Choosing moments to bound the energy of a 2×4 ladder in the attractive Hubbard model

The eight sites have one orbital each, and the 10 bonds are 1–2–3–4, 5–6–7–8, 1–5, 2–6, 3–7 and 4–8. The Hamiltonian is H = −t Σ hᵢⱼ + U Σ nᵢ↑nᵢ↓, where hᵢⱼ = Σσ (c†ᵢσ cⱼσ + h.c.) hops along a bond. Here t = 1 and U = −2, so energies are in units of t.

E₀ is the lowest energy of this finite lattice model with eight electrons. Which of nine families of constraints raise a lower bound on it most cheaply?

Bounds are rounded outwards (lower ones down, upper ones up). Unless stated otherwise, gaps and percentages come from the printed numbers.

The one-electron levels are ±2.618, ±1.618, ±0.618 and ±0.382, so eight free electrons close a shell below a gap of 0.764, at a total of −10.47. With the interaction, the best determinant found gives E₀ ≤ −14.576, and a Lanczos vector of spin 0 over 4900 determinants gives E₀ ≤ −15.117. Their difference, 0.541, serves as the correlation energy.

A ground state makes the matrix ⟨A†B⟩ positive semidefinite for A, B in any list of operators, and has ⟨A†(Σnᵢ − 8)⟩ = 0, so the least ⟨H⟩ under these conditions is a lower bound. The first list has 1, cᵢσ, nᵢ, nᵢ↑nᵢ↓, cᵢ↑cᵢ↓, the spins Sᵢ and their adjoints. Averaging over spin rotations, particle–hole conjugation and the four permutations of the sites that preserve H leaves 48 unknown moments, and the bound is −18.473, which up to rounding is the free value plus U for four pairs. No state has the optimal moments found. They make site 2 empty, single and double with probabilities p₀ = 0.500, p₁ = 0.000 and p₂ = 0.500, for which Cauchy–Schwarz limits √(⟨h₁₂⟩² + ⟨h₂₃⟩² + ⟨h₂₆⟩²) to √(8p₁)(√p₀ + √p₂) = 0.00, yet they have √(0.894² + 1.447² + 0.553²) = 1.79.

At site 2 the equations of motion are
  [c₂↑, H] = −c₁↑ − c₃↑ − c₆↑ − 2n₂↓c₂↑,
  [n₂↓c₂↑, H] = −2n₂↓c₂↑ − (n₂↓c₁↑ − S⁻₂c₁↓ + c†₁↓c₂↑c₂↓) − (n₂↓c₃↑ − S⁻₂c₃↓ + c†₃↓c₂↑c₂↓) − (n₂↓c₆↑ − S⁻₂c₆↓ + c†₆↓c₂↑c₂↓).
They suggest some of these nine candidates, each taken together with adjoints, spin-rotated images and i ↔ j:
- Hubbard operators: nᵢ↓cᵢ↑ on the 8 sites
- singlet pairs: cᵢ↑cⱼ↓ − cᵢ↓cⱼ↑ on the 10 bonds
- triplet pairs: cᵢ↑cⱼ↑ on the 10 bonds
- spin-dressed electrons: Sᶻᵢcⱼ↑ + S⁻ᵢcⱼ↓ on the 10 bonds
- pair-dressed holes: c†ⱼ↓cᵢ↑cᵢ↓ on the 10 bonds
- spin-3/2 operators: S⁺ᵢcⱼ↓ on the 10 bonds
- spin twists: Sᵢ×Sⱼ on the 10 bonds
- distant pair dressings: c†ₖ↓cᵢ↑cᵢ↓ on the 10 pairs i, k two bonds apart
- two-site density matrices: ρ ⪰ 0 on the 10 bonds

Each round tries every candidate left. The table gives the share of the remaining gap that it closes, and in brackets the moments that it adds. Of those that close at least 2% and a third of the round's largest share, the best per added moment is kept. A row ends when its family is kept. Nothing tried in round 5 reaches 2%, so we stop there. Figures for sets whose bounds aren't printed use unrounded values.

candidate | round 1 | round 2 | round 3 | round 4 | round 5
Hubbard operators | 87% (12)
singlet pairs | 0% (16) | 0% (16) | 0% (16) | 0% (16) | 1% (12)
triplet pairs | 0% (16) | 0% (16) | 0% (16) | 0% (16) | 1% (12)
spin-dressed electrons | 41% (41) | 12% (52) | 15% (89) | 31% (110)
pair-dressed holes | 0% (33) | 8% (48) | 18% (85)
spin-3/2 operators | 0% (34) | 0% (30) | 0% (30) | 0% (30) | 0.3% (18)
spin twists | 0% (16) | 0% (16) | 0% (16) | 0% (16) | 0% (16)
distant pair dressings | 0% (45) | 18% (60)
two-site density matrices | 28% (4) | 0% (0) | 0% (0) | 0% (0) | 0% (0)

round | added | moments | largest block | seconds for the kept set | E₀ ≥ | gap/correlation energy
1 | Hubbard operators | 60 | 4 | 0.03 | −15.567 | 83%
2 | distant pair dressings | 120 | 9 | 0.05 | −15.486 | 68%
3 | pair-dressed holes | 205 | 14 | 0.07 | −15.421 | 56%
4 | spin-dressed electrons | 315 | 19 | 0.1 | −15.327 | 39%

The distant pair dressings work together with the Hubbard operators: they raise the bound by under 0.001 in round 1, but by 0.081 in round 2. Once the Hubbard operators are in, the gain from spin-dressed electrons falls from 1.362 to 0.053. Leaving one family out of the final set multiplies its gap by 8.2 (Hubbard operators), 1.58 (distant pair dressings), 1.50 (pair-dressed holes) and 1.45 (spin-dressed electrons).

Here are some uncertified moments of the optima found, beside the symmetry-averaged trial state's. Spin correlations are left out where the energy needn't fix them yet.

moment | round 1 | round 2 | round 4 | trial state
⟨n₁↑n₁↓⟩ | 0.377 | 0.374 | 0.362 | 0.337
⟨n₂↑n₂↓⟩ | 0.362 | 0.353 | 0.340 | 0.325
⟨h₁₂⟩ | 0.943 | 0.923 | 0.931 | 0.866
⟨h₁₅⟩ | 1.187 | 1.196 | 1.198 | 1.321
⟨h₂₃⟩ | 1.177 | 1.227 | 1.230 | 1.329
⟨h₂₆⟩ | 0.580 | 0.563 | 0.567 | 0.530
⟨S₁·S₂⟩ | – | – | −0.064 | −0.060
⟨S₁·S₅⟩ | – | – | −0.101 | −0.121
⟨S₂·S₃⟩ | – | – | −0.100 | −0.120
⟨S₂·S₆⟩ | – | – | −0.024 | −0.025

The mean occupations per one-electron orbital, each rounded on its own, are:

level | round 1 | round 2 | round 4 | trial state
−2.618 | 1.982 | 1.975 | 1.976 | 1.967
−1.618 | 1.955 | 1.942 | 1.950 | 1.942
−0.618 | 1.778 | 1.815 | 1.825 | 1.877
−0.382 | 1.607 | 1.656 | 1.664 | 1.819
0.382 | 0.393 | 0.344 | 0.336 | 0.181
0.618 | 0.223 | 0.185 | 0.175 | 0.123
1.618 | 0.045 | 0.057 | 0.050 | 0.058
2.618 | 0.018 | 0.025 | 0.023 | 0.033

With the multipliers checked in interval arithmetic, the families kept give −15.327 ≤ E₀ ≤ −15.117. For other values of U, here is the bracket with the first list and Hubbard operators, and the share of it that one more family closes.

U | −8 | 1 | 2 | 4 | 8 | 16
E₀ ≤ | −35.025 | −8.632 | −7.117 | −5.012 | −3.025 | −1.640
E₀ ≥ | −35.994 | −8.781 | −7.567 | −5.902 | −3.994 | −2.323
singlet pairs | 0% | 0% | 0% | 0% | 0% | 0%
triplet pairs | 0% | 0% | 0% | 0% | 0% | 0%
spin-dressed electrons | 9% | 45% | 52% | 55% | 58% | 61%
pair-dressed holes | 13% | 5% | 4% | 4% | 3% | 2%
spin-3/2 operators | 0% | 0% | 0% | 0% | 0% | 0%
spin twists | 0% | 0% | 0% | 0% | 0% | 0%
distant pair dressings | 9% | 16% | 11% | 5% | 1% | 0.2%
two-site density matrices | 0% | 0% | 0% | 0% | 0% | 0%